Weighted clusters for the spin-1/2 Heisenberg model on the bilayer Shastry–Sutherland lattice, J = (1, 1, 1)

Spins 1/2 sit on the infinite bilayer Shastry–Sutherland lattice. Its 2D cell has eight sites (A1 to A8), and A2(0,1) is A2 shifted by (0,1) cells. Each cell's 24 bonds form three symmetry classes:
class 1, J₁ = 1: A1–A2, A1–A2(0,1), A1–A3, A1–A3(−1,0), A2–A4, A2–A4(−1,0), A3–A4, A3–A4(0,1), A5–A6, A5–A6(1,0), A5–A8, A5–A8(0,−1), A6–A7, A6–A7(0,−1), A7–A8, A7–A8(−1,0) (in a layer, making separate nets)
class 2, J₂ = 1: A1–A4(−1,1), A2–A3, A5–A7(1,−1), A6–A8 (in a layer, making dimers)
class 3, J₃ = 1: A1–A7, A2–A6, A3–A8, A4–A5 (rungs, making dimers)
H = Σ J Sᵢ·Sⱼ counts each bond once, with ħ = 1. Bound the ground-state energy per site, e.

Bounds are rounded outwards (lower ones down, upper ones up), and a tiny safety margin can shift even round values. Unless stated otherwise, gaps and percentages come from the printed numbers.

Let c₁, c₂, c₃ be the means of ⟨S·S⟩ over each class. Then e = 2c₁ + 0.5 c₂ + 0.5 c₃. Adding angular momenta shows 4c₁ + c₂ + c₃ ≥ −2 on a six-arm star (A1, A2, A3, A7, A2(0,1), A3(−1,0), A4(−1,1)). Multiplying by 0.5 gives e ≥ −1.0000.

Any state bounds e from above. These repeat a unit along the given cell vectors, perhaps with commuting or disjoint gates on top, so that interval arithmetic can evaluate them on the infinite lattice.
optimized unit | repeated by | e ≤
eight unentangled spins | (1,0) (0,1) | −0.5 + 10⁻⁶
eight spins with 24 commuting gates exp(−iθSᶻSᶻ), one a bond, in local axes | (1,0) (0,1) | −0.6551
one 16-site cluster | (1,0) (0,2) | −0.6370
one 16-site cluster joined by four 4-site gates | (1,0) (0,2) | −0.6821

For Anderson's cluster bound, spread one cell's total couplings, 16 for c₁, 4 for c₂ and 4 for c₃, over the matching terms in a cluster, to make an operator W. Averaged over its symmetry copies, ⟨W⟩ = 8e in the ground state, so e ≥ λ/8 for its lowest eigenvalue λ. The weights can be tuned, and other terms added with weights that cancel over equivalent places, since neither changes that average. These are six of 50 clusters tried with tuned weights, each the best trade-off of bound and simplicity in its size range, except IV, picked as a weaker contrast:
I, A1 with five of its six neighbours: A1, A7, A2, A3, A2(0,1), A3(−1,0)
II, A1 with its six neighbours: A1, A4(−1,1), A7, A2(0,1), A3(−1,0), A2, A3
III, a class-1 bond with its nine neighbours: A1, A2, A3, A3(−1,0), A4(−1,0), A6, A7, A4, A4(−1,1), A1(0,−1), A2(0,1)
IV, a square with eight of its twelve neighbours: A1, A7, A5(−1,1), A4(−1,1), A2, A3, A6, A8, A2(−1,1), A3(−1,1), A6(−1,1), A8(−1,1)
V, a class-1 bond with its nine neighbours and two further sites: A1, A2, A3, A3(−1,0), A4(−1,0), A6, A7, A4, A4(−1,1), A1(0,−1), A2(0,1), A8, A8(−1,0)
VI, a class-2 bond with its eight neighbours and six further sites: A1, A4(−1,1), A2(0,1), A3(−1,0), A7, A5(−1,1), A6(0,1), A8(−1,0), A2, A3, A2(−1,1), A3(−1,1), A1(−1,0), A1(0,1), A4(−1,0), A4(0,1)

The table has certified lower bounds on e, with the number of free weights in brackets. The gap is from a row's best bound to the best trial state's energy, relative to that energy's magnitude, 0.6821.
cluster | sites | bonds by class | equal weights | tuned weights | added pair terms | added four-site terms | gap | seconds
I | 6 | 4+1+1 | −1.0001 | −0.8133 (1) | −0.7899 (2) | none free | 16% | <0.1
II | 7 | 6+2+1 | −0.9605 | −0.7674 (3) | −0.7661 (4) | none free | 12% | <0.1
III | 11 | 12+3+2 | −0.9241 | −0.7606 (14) | −0.7476 (38) | not run | 9.6% | 1
IV | 12 | 8+6+6 | −1.0697 | −0.9155 (2) | −0.9071 (3) | −0.8962 (6) | 31% | 0.8
V | 13 | 14+4+4 | −0.8470 | −0.7541 (19) | −0.7351 (60) | not run | 7.8% | 9
VI | 16 | 20+4+4 | −0.9019 | −0.7496 (7) | −0.7371 (19) | not run | 8.1% | 22
On V, tuned weights close 56% of the gap from −0.8470 and added pair terms 12%. The 11 sites of III beat the 12 of IV by 0.1486.

Number the sites of VI from 1 to 16. Each row's terms share its weight evenly.
for | terms | equal weight | mean in a ground state of that W | tuned weight
c₁ | 1–3, 1–4, 2–3, 2–4 | 3.2 | −0.225 | 7.96
c₁ | 1–9, 1–10, 2–11, 2–12 | 3.2 | −0.163 | 5.08
c₁ | 3–14, 3–16, 4–13, 4–15 | 3.2 | −0.216 | 1.87
c₁ | 5–7, 5–8, 6–7, 6–8 | 3.2 | −0.272 | 1.01
c₁ | 9–15, 10–16, 11–13, 12–14 | 3.2 | −0.633 | 0.08
c₂ | 1–2 | 1 | −0.020 | 1.89
c₂ | 5–6 | 1 | −0.002 | 0.76
c₂ | 9–10, 11–12 | 2 | −0.165 | 1.35
c₃ | 1–5, 2–6 | 2 | −0.521 | 2.51
c₃ | 3–7, 4–8 | 2 | −0.496 | 1.49
Equal weights let c₁ be −0.633 on 9–15 but −0.163 on the equivalent 1–9. Tuning gives these two terms the weights 0.020 and 1.3, and both means become −0.306 in a mixture of the tuned W's lowest states. For total Sᶻ = 0, 1, 2, 3, 4, W's lowest levels are −5.9988, −5.9988, −5.9988, −5.7255, −5.2849, and no other sector goes below the least of them. With these rounded weights, interval Cholesky factorization proves W ≥ −5.9989, so e ≥ −0.7499. The table's −0.7496 comes from a separate certificate, with the weights tuned to seven decimals.

That optimum still tells apart operators that the lattice makes equivalent. Added terms equalize the sets (a), (b) and (c) in turn, each the best of up to four tried, using five of the twelve further free weights.
set | added terms | mean just before its turn | weight
(a) | S·S on 1–7, 1–8, 2–7, 2–8 | 0.197 | −0.75
(a) | S·S on 3–5, 3–6, 4–5, 4–6 | 0.197 | −1.1
(a) | S·S on 5–9, 5–10, 6–11, 6–12 | 0.200 | 0.5
(a) | S·S on 7–14, 7–16, 8–13, 8–15 | 0.236 | 1.35
(b) | S·S on 1–11, 1–12, 2–9, 2–10 | −0.097 | 0.68
(b) | S·S on 9–16, 10–15, 11–14, 12–13 | −0.198 | −0.68
(c) | S·S on 1–15, 1–16, 2–13, 2–14 | 0.154 | −1.09
(c) | S·S on 3–10, 3–12, 4–9, 4–11 | 0.190 | 1.09
The ten earlier weights are now 8.24, 4.08, 3.12, 0.76, −0.2, 2.65, 0.76, 0.59, 1.97, 2.03. With this rounding, W ≥ −5.9181, so e ≥ −0.7398, a gain of 0.0101. With unrounded weights, the three steps bring 55%, 21% and 24% of the gain. The table's −0.7371 comes from a separate certificate, with all 19 free weights tuned to seven decimals.

The best lower bound is the table's entry for V with added pair terms, whose certificate isn't printed. So −0.7351 ≤ e ≤ −0.6821, which is 0.1821 to 0.2351 below the unentangled state's −0.5. Diagonalizing 16 sites with periods (1,1) (1,−1) gives an uncertified −0.7206.
uncertified mean | optimum of cluster V | best trial state | difference × coefficient in e
c₁ | −0.2982 | −0.2983 | −0.0002
c₂ | 0.0955 | 0.1780 | 0.0413
c₃ | −0.3728 | −0.3490 | 0.0119
The last column adds up to 0.0530, which is cluster V's gap.

Retuning cluster V, without added terms, at other values of J₂ gives these bounds, beside its uncertified means:
J₂ | e ≥ | c₁ | c₂ | c₃
0.25 | −0.8256 | −0.34 | 0.22 | −0.34
0.5 | −0.7989 | −0.34 | 0.21 | −0.34
0.75 | −0.7739 | −0.33 | 0.19 | −0.35
1.25 | −0.7476 | −0.27 | −0.01 | −0.41
1.5 | −0.7586 | −0.21 | −0.17 | −0.44
2 | −0.8443 | −0.07 | −0.51 | −0.37
Used as a trial state at another J₂, the original ground state has energy e + (0.5 c₂)(J₂ − 1), which can't be below that row's bound. Since e ≤ −0.6821, J₂ = 1.5 gives c₂ ≥ (−0.7586 + 0.6821)/0.25 ≥ −0.306.